Temple's inequality by Wick ordering in two dimensions

(a) A particle in two dimensions has H = −∇² + V with V = x⁴/2 + x²y² + 2y⁴ + xy²/4 + y² (ħ²/2m = 1). E₀ is its lowest energy. Enclose E₀ from the mean and variance of H in a Gaussian.
(b) As in (a), with V = x⁴/2 + x²y² + 2y⁴ + xy² + y².

Bounds are rounded outwards (lower ones down, upper ones up), and energy variances are rounded up. Gaps and percentages come from the rounded numbers as printed.

(a) The ground state is unchanged by every reversal of coordinates that keeps V; let E₁ be the next such level. With V₀ = 16x²/9 + 25y²/9,
  V − V₀ = (1/2)(x² + 3y²/4 − 16/9)² + (55/32)(y² − 20/99)² + (1/4)(xy + y/2)² + 3y²/16 − 2941/1782
V₀'s first such excited state is the one that grows as x times its Gaussian, at 4/3 + 5/3 + 8/3 = 17/3, so E₁ ≥ 17/3 − 2941/1782 > 4 = ρ. If E₁ ≥ ρ, then (H − E₀)(H − ρ) ≥ 0, so a state of mean energy η < ρ and variance σ² gives Temple's bounds η − σ²/(ρ − η) ≤ E₀ ≤ η.

If a Gaussian φ² gives x the variance α, the Wick powers :x²: = x² − α, :x³: = x³ − 3αx and :x⁴: = x⁴ − 6αx² + 3α² are orthogonal, with ⟨(:xⁿ:)²⟩ = n!αⁿ. Mixed powers are their products. In them, the constant term of Hφ/φ is η and the rest gives σ².

Take φ = e^(−x²/2 − y²), with variances (1/2, 1/4). Then
  Hφ/φ = x⁴/2 + x²y² + 2y⁴ + xy²/4 − x² − 3y² + 3
    = (1/2):x⁴: + :x²y²: + 2:y⁴: + (1/4):xy²: + (3/4):x²: + (1/2):y²: + (1/16):x: + 21/8
  σ² = (1/2)²(3/2) + (1/16) + 2²(3/32) + (1/4)²(1/16) + (3/4)²(1/2) + (1/2)²(1/8) + (1/16)²(1/2) ≤ 1.14
with 33% of that from :x⁴:. So η = 21/8 and E₀ ≥ 21/8 − 1.14/(4 − 21/8) = 3951/2200 > 1.79.

Take φ = e^(−5x²/8 − 9y²/8), with variances (2/5, 2/9). Then
  Hφ/φ = x⁴/2 + x²y² + 2y⁴ + xy²/4 − 25x²/16 − 65y²/16 + 7/2
    = (1/2):x⁴: + :x²y²: + 2:y⁴: + (1/4):xy²: − (101/720):x²: − (239/240):y²: + (1/18):x: + 7013/2700
  σ² = (1/2)²(384/625) + (64/2025) + 2²(128/2187) + (1/4)²(16/405) + (101/720)²(8/25) + (239/240)²(8/81) + (1/18)²(2/5) ≤ 0.528
with 44% of that from :y⁴:. So η = 7013/2700 and E₀ ≥ 7013/2700 − 0.528/(4 − 7013/2700) > 2.22.

So 2.22 ≤ E₀ ≤ 2.60, a gap of 15% of the zero-point energy. Numerically (uncertified) E₀ ≈ 2.557. On the same scale the lower bounds 1.79 and 2.22 miss it by 30% and 13%, and the upper bounds 2.63 and 2.60 by 2.9% and 1.7%.

(b) With V₀ = x² + 9y²/4,
  V − V₀ = (1/2)(x² + 5y²/6 − 7/6)² + (119/72)(y² + 24x/119 − 16/119)² + (1/6)(xy + y)² + (71/714)(x + 32/71)² − 415/568
V₀'s first such excited state is the one that grows as x times its Gaussian, at 1 + 3/2 + 2 = 9/2, so E₁ ≥ 9/2 − 415/568 > 37/10 = ρ.

Take φ = e^(−x²/2 − y²), with variances (1/2, 1/4). Then
  Hφ/φ = x⁴/2 + x²y² + 2y⁴ + xy² − x² − 3y² + 3
    = (1/2):x⁴: + :x²y²: + 2:y⁴: + :xy²: + (3/4):x²: + (1/2):y²: + (1/4):x: + 21/8
  σ² = (1/2)²(3/2) + (1/16) + 2²(3/32) + (1/16) + (3/4)²(1/2) + (1/2)²(1/8) + (1/4)²(1/2) ≤ 1.22
with 31% of that from :x⁴:. So η = 21/8 and E₀ ≥ 21/8 − 1.22/(37/10 − 21/8) = 2563/1720 > 1.49.

Take φ = e^(−2x²/3 − y²), with variances (3/8, 1/4). Then
  Hφ/φ = x⁴/2 + x²y² + 2y⁴ + xy² − 16x²/9 − 3y² + 10/3
    = (1/2):x⁴: + :x²y²: + 2:y⁴: + :xy²: − (29/72):x²: + (3/8):y²: + (1/4):x: + 997/384
  σ² = (1/2)²(243/512) + (9/256) + 2²(3/32) + (3/64) + (29/72)²(9/32) + (3/8)²(1/8) + (1/4)²(3/8) ≤ 0.663
with 57% of that from :y⁴:. So η = 997/384 and E₀ ≥ 997/384 − 0.663/(37/10 − 997/384) > 1.99.

So 1.99 ≤ E₀ ≤ 2.60, a gap of 24% of the zero-point energy. Numerically (uncertified) E₀ ≈ 2.544. On the same scale the lower bounds 1.49 and 1.99 miss it by 41% and 22%, and the upper bounds 2.63 and 2.60 by 3.4% and 2.2%.